Ising model on the checkerboard lattice, with J₁, J₂, J₄, J₅ and J₅′

The infinite checkerboard lattice consists of the integer points (x, y) with x + y odd, with metric R² = x² + y². Only symmetries that also keep the grid of points with x and y both even count. Each site has a spin σ = ±1, and H = Σ J σᵢσⱼ, counting each pair once, with couplings labelled by symmetry class.

class | R² | example | pairs per site
1 | 2 | (1,0) to (0,1) | 2
2 | 4 | (−1,0) to (1,0) | 1
4 | 10 | (3,0) to (0,1) | 4
5 | 16 | (−3,0) to (1,0) | 1
5′ | 16 | (0,1) to (4,1) | 1

Bound the ground-state energy per site, E₀, for (J₁, J₂, J₄, J₅, J₅′) = (−3, 1, 1, 1, 1), (20, −14, −10, −2, −5), (5, 4, −3, −4, 2) and (−8, 1, 3, −7, 3).

With spatial averages C = ⟨σᵢσⱼ⟩, the energy per site is E = 2J₁C₁ + J₂C₂ + 4J₄C₄ + J₅C₅ + J₅′C₅′. An inequality that holds in every state of a small cluster can be averaged over all the cluster's symmetry images. That makes it a linear constraint on these moments in any configuration, periodic or not. Below, a, b, c, … are the values on a cluster's sites, in order, and brackets give the classes of their pairs. Each step adds a constraint that the last optimum violates, and minimizes E again. The steps were picked from a wider search, with the final certificate known.

For (−3, 1, 1, 1, 1), E = −6C₁ + C₂ + 4C₄ + C₅ + C₅′. Term by term, E ≥ −13 at the moments (C₁, C₂, C₄, C₅, C₅′) = (1, −1, −1, −1, −1).
On the right triangle a (−1,0), b (1,0), c (0,1) [ac, bc in class 1; ab in 2], ⟨(a+b−c)²⟩ = 3 − 4C₁ + 2C₂ ≥ 1, as the sum is odd, so L₁ = 1 − 2C₁ + C₂ ≥ 0. It was −2 at the last optimum; now linear programming gives E ≥ −11 at (1, 1, −1, −1, −1).
On the triangle a (1,0), b (3,0), c (0,1) [ac in 1; ab in 2; bc in 4], (b+c−a)² ≥ 1 gives L₂ = 1 − C₁ − C₂ + C₄ ≥ 0. It was −2; now E ≥ −25/3 at (1/3, −1/3, −1, −1, −1).
On (−1,0), (1,0), (3,0) [ab, bc in 2; ac in 5], (a+b+c)² ≥ 1 gives L₃ = 1 + 2C₂ + C₅ ≥ 0. It was −2/3; now E ≥ −23/3 at (1/3, −1/3, −1, −1/3, −1).
On (1,0), (0,1), (4,1) [ab in 1; ac in 4; bc in 5′], (a+b+c)² ≥ 1 gives L₄ = 1 + C₁ + C₄ + C₅′ ≥ 0. It was −2/3; now E ≥ −7 at (1/2, 0, −1/2, −1, −1).
The certificate is E + 7 = 2L₁ + 3L₂ + L₃ + L₄, in which no term is negative. From above, a search of periodic cells suggests σ = −1 only where x − y ≡ 1, 3 mod 8 (8-site cell). Per cell 4 of 16, 4 of 8, 24 of 32, 8 of 8 and 8 of 8 pairs are antiparallel, which matches the optimum, so E₀ = −7.
Relative to the ordering energy (a uniformly random configuration’s energy minus this one’s), 7, the gap went 86%, 57%, 19%, 9.5%, 0, and dropping one constraint reopens it to 57% (L₁), 57% (L₂), 9.5% (L₃) or 9.5% (L₄). For general couplings the multipliers are (J₂ + 2J₄ − J₁ − 2J₅)/2 on L₁, (2J₄ + 2J₅ − J₁ − J₂)/2 on L₂, J₅ on L₃, (J₁ + J₂ + 6J₄ − 2J₅)/2 on L₄ and (2J₅ + 2J₅′ − J₁ − J₂ − 6J₄)/2 on (1 + C₅′). Varying J₅ alone, the proof holds for 1 ≤ J₅ ≤ 2.

For (20, −14, −10, −2, −5), E = 40C₁ − 14C₂ − 40C₄ − 2C₅ − 5C₅′. With L₁ to L₄, E ≥ −101 at (−1, 1, 1, 1, 1).
On the sites of L₂, (a−b+c)² ≥ 1 gives L₅ = 1 + C₁ − C₂ − C₄ ≥ 0. It was −2; now E ≥ −73 at (−1, −1, 1, 1, 1).
On (0,−1), (3,0), (0,1) [ac in 2; ab, bc in 4], (a−b+c)² ≥ 1 gives L₆ = 1 + C₂ − 2C₄ ≥ 0. It was −2; now E ≥ −167/3 at (−1, −1/3, 1/3, 1, 1).
On the sites of L₁, (a+b+c)² ≥ 1 gives L₇ = 1 + 2C₁ + C₂ ≥ 0. It was −4/3; now E ≥ −47 at (−1/2, 0, 1/2, 1, 1).
On the sites of L₄, (a+b−c)² ≥ 1 gives L₈ = 1 + C₁ − C₄ − C₅′ ≥ 0. It was −1; now E ≥ −42 at (−1/2, 0, 1/2, 1, 0).
On (−3,0), (1,0), (0,1) [bc in 1; ac in 4; ab in 5], (b+c−a)² ≥ 1 gives L₉ = 1 + C₁ − C₄ − C₅ ≥ 0. It was −1; now E ≥ −40 at (−1/2, 0, 1/2, 0, 0).
On a (0,−1), b (−1,0), c (1,0), d (3,0), e (0,1) [ab, ac, be, ce in 1; ae, bc, cd in 2; ad, de in 4; bd in 5], ⟨(a+b+c−d+e)²⟩ = 5 + 8C₁ + 2C₂ − 4C₄ − 2C₅ ≥ 1, so L₁₀ = 2 + 4C₁ + C₂ − 2C₄ − C₅ ≥ 0. It was −1; now E ≥ −38 at (−1/2, 0, 1/2, −1, 0).
On a (0,−1), b (1,0), c (3,0), d (0,1), e (4,1), f (1,2), add these lines, whose means follow the arrows:
  ab + bd + ce → 3C₁
  ad − bc → 0, in class 2
  −(ac + af + be + cd + ef) → −5C₄
  −de → −C₅′
Over 2⁶ states the least sum is −3, so L₁₁ = 3 + 3C₁ − 5C₄ − C₅′ ≥ 0. It was −1; now E ≥ −173/5 at (−3/5, 1/5, 1/5, −3/5, 1/5).
On (1,0), (−2,1), (0,1) [ac in 1; bc in a further class 2′, with R² = 4; ab in 4], (a−b+c)² ≥ 1 gives 1 + C₁ − C₄ − C₂′ ≥ 0. On a (1,0), b (−2,1), c (0,1), d (2,1), e (1,2) [ac, ad, ce, de in 1; ae, bc, cd in 2′; ab, be in 4; bd in 5′], ⟨(a−b+c+d+e)²⟩ = 5 + 8C₁ − 4C₄ − 2C₅′ + 2C₂′ ≥ 1, so 2 + 4C₁ − 2C₄ − C₅′ + C₂′ ≥ 0. Adding these two cancels C₂′ and leaves L₁₂ = 3 + 5C₁ − 3C₄ − C₅′ ≥ 0. It was −4/5; now E ≥ −101/3 at (−1/3, 1/3, 1/3, 1/3, 1/3).
The certificate is E + 101/3 = 16L₅ + (2/3)L₈ + 2L₁₀ + (19/6)L₁₁ + (7/6)L₁₂. Take σ = +1 only where y ≡ 0 mod 3 (6-site cell). Per cell 8 of 12, 2 of 6, 8 of 24, 2 of 6 and 2 of 6 pairs are antiparallel, which matches the optimum, so E₀ = −101/3.
Relative to the ordering energy, 101/3, the gap went 200%, 117%, 65%, 40%, 25%, 19%, 13%, 2.8%, 0, and dropping one constraint reopens it to 46% (L₅), 4.0% (L₁₀), 7.5% (L₁₁) or 2.8% (L₁₂). Dropping just L₈ costs nothing. As C₄ = 1/3 + (1/6)L₈ − (1/3)L₁₁ + (1/6)L₁₂, any configuration within ε of E₀ has 1/3 − (2/19)ε ≤ C₄ ≤ 1/3 + (1/4)ε.

For (5, 4, −3, −4, 2), E = 10C₁ + 4C₂ − 12C₄ − 4C₅ + 2C₅′. With L₁ to L₁₂, E ≥ −56/5 at (−1/5, 1/5, 3/5, 1/5, −1).
On the sites of L₄, (b+c−a)² ≥ 1 gives L₁₃ = 1 − C₁ − C₄ + C₅′ ≥ 0. It was −2/5; now E ≥ −52/5 at (−1/5, 1/5, 3/5, 1/5, −3/5).
On a (0,−1), b (−1,0), c (3,0), d (2,1), e (1,2), add:
  ab + cd + de → 3C₁
  −bd − 2(ac + ae) → −5C₄
  −bc → −C₅
  2ce − (ad + be) → 0, in a further class 3, with R² = 8
Over 2⁵ states the least sum is −3, so L₁₄ = 3 + 3C₁ − 5C₄ − C₅ ≥ 0. It was −4/5; now E ≥ −72/7 at (−1/7, −1/7, 3/7, 3/7, −5/7).
On a (0,−1), b (2,−1), c (−1,0), d (3,0), e (0,1), f (3,2), g (0,3), add:
  2ac + bd + ce → 4C₁
  ae → C₂
  −(bc + cg + de + ef) − 2ad → −6C₄
  −ag − 2cd → −3C₅
  df − ab → 0, in class 2′
  dg − af → 0, in a further class 6, with R² = 18
  bg − cf → 0, in a further class 7, with R² = 20
Over 2⁷ states the least sum is −4, so L₁₅ = 4 + 4C₁ + C₂ − 6C₄ − 3C₅ ≥ 0. It was −4/7; now E ≥ −10 at (−2/9, −1/9, 4/9, 1/9, −7/9).
The certificate is E + 10 = L₆ + (5/2)L₁₀ + 2L₁₃ + (1/2)L₁₅. Take σ = −1 only at (−1,−2), (3,−2), (−2,−1), (4,−1), (1,0), (5,0), (0,1), (2,1), (1,2), (5,2), (−2,3), (4,3), (−1,4), (3,4), (0,5), (2,5), with periods (8,0), (0,8) (32-site 4×4 cell). Per cell 32 of 64, 32 of 32, 64 of 128, 0 of 32 and 32 of 32 pairs are antiparallel, and the moments are (0, −1, 0, 1, −1), so E₀ = −10.
Relative to the ordering energy, 10, the gap went 12%, 4.0%, 2.9%, 0, and dropping one constraint reopens it to 5.3% (L₆), 13% (L₁₀), 4.4% (L₁₃) or 2.9% (L₁₅). The simpler choice of σ = −1 only where 3x + y ≡ 1, 3 mod 8 (8-site cell) has moments (−1/2, 0, 1/2, −1, −1), so the certificate's nonzero term is L₁₅ = 2, and it lies (1/2)·2 = 1 above the lower bound.

For (−8, 1, 3, −7, 3), E = −16C₁ + C₂ + 12C₄ − 7C₅ + 3C₅′. With L₁ to L₁₅, E ≥ −77/3 at (1/3, −1/3, −1, 1, −1/3).
On the sites of L₉, (a−b+c)² ≥ 1 gives L₁₆ = 1 − C₁ + C₄ − C₅ ≥ 0. It was −4/3; now E ≥ −17 at (1/2, 0, −1/2, 0, −1).
On the sites of L₁₀, ⟨(a−b−c+d+e)²⟩ = 5 − 8C₁ + 2C₂ + 4C₄ − 2C₅ ≥ 1, so L₁₇ = 2 − 4C₁ + C₂ + 2C₄ − C₅ ≥ 0. It was −1; now E ≥ −43/3 at (1/3, 1/3, −1/3, 1/3, −1).
On a (0,−1), b (1,0), c (3,0), d (0,1), e (4,1), f (1,2), g (0,3), k (4,3), add:
  −bd − 2(ab + ce + df + fg) → −9C₁
  −(ad + ek) − 2bc → −4C₂
  2(ac + af + bg + ck) + be − 2fk → 7C₄
  −2ag → −2C₅
  2gk + de → 3C₅′
  dk − ae → 0, in a further class 7′, with R² = 20
Over 2⁸ states the least sum is −9, so L₁₈ = 9 − 9C₁ − 4C₂ + 7C₄ − 2C₅ + 3C₅′ ≥ 0. It was −4/3; now E ≥ −97/7 at (2/7, 1/7, −2/7, 3/7, −1).
On a (0,−1), b (4,−1), c (−1,0), d (1,0), e (3,0), f (5,0), g (0,1), k (4,1), l (−1,2), m (1,2), o (3,2), p (5,2), r (0,3), s (4,3), add:
  −(ac + ad + be + bf + cg + fk + gl + kp + lr + mr + os + ps) → −12C₁
  al + am + bo + bp + cr + dk + dr + eg + es + fs + go + km → 12C₄
  −(ce + df + lo + mp) − 2(ar + bs) → −8C₅
  2(ab + rs) → 4C₅′
Over 2¹⁴ states the least sum is −12, so L₁₉ = 3 − 3C₁ + 3C₄ − 2C₅ + C₅′ ≥ 0. It was −4/7; now E ≥ −25/2 at (1/2, 1/2, 0, 1/2, −1/2).
The certificate is E + 25/2 = (1/4)L₂ + (1/8)L₁₃ + (7/4)L₁₇ + (1/8)L₁₈ + (5/2)L₁₉. Take σ = +1 only at (−1,−2), (1,−2), (5,−2), (−2,−1), (0,−1), (−1,0), (1,0), (5,0), (−2,1), (0,1), (−2,5), (0,5), with periods (8,0), (0,8) (32-site 4×4 cell). Per cell 16 of 64, 8 of 32, 64 of 128, 8 of 32 and 24 of 32 pairs are antiparallel, which matches the optimum, so E₀ = −25/2.
Relative to the ordering energy, 25/2, the gap went 105%, 36%, 15%, 11%, 0, and dropping one constraint reopens it to 0.80% (L₁₃), 15% (L₁₇), 0.80% (L₁₈) or 11% (L₁₉). Dropping just L₂ costs nothing. For general couplings the multipliers are (−6J₁ − 9J₂ − 32J₄ − 13J₅ − 11J₅′)/4 on L₂, (−6J₁ − 5J₂ − 32J₄ − 9J₅ − 3J₅′)/8 on L₁₃, (J₂ + J₅ − 2J₁ − J₅′)/4 on L₁₇, (2J₁ + 3J₂ + 16J₄ + 7J₅ + 5J₅′)/8 on L₁₈ and (−J₂ − 4J₄ − 3J₅ − J₅′)/2 on L₁₉. Varying J₅′ alone, the proof holds for 14/5 ≤ J₅′ ≤ 34/11.

The searches whose results were kept took 1 s.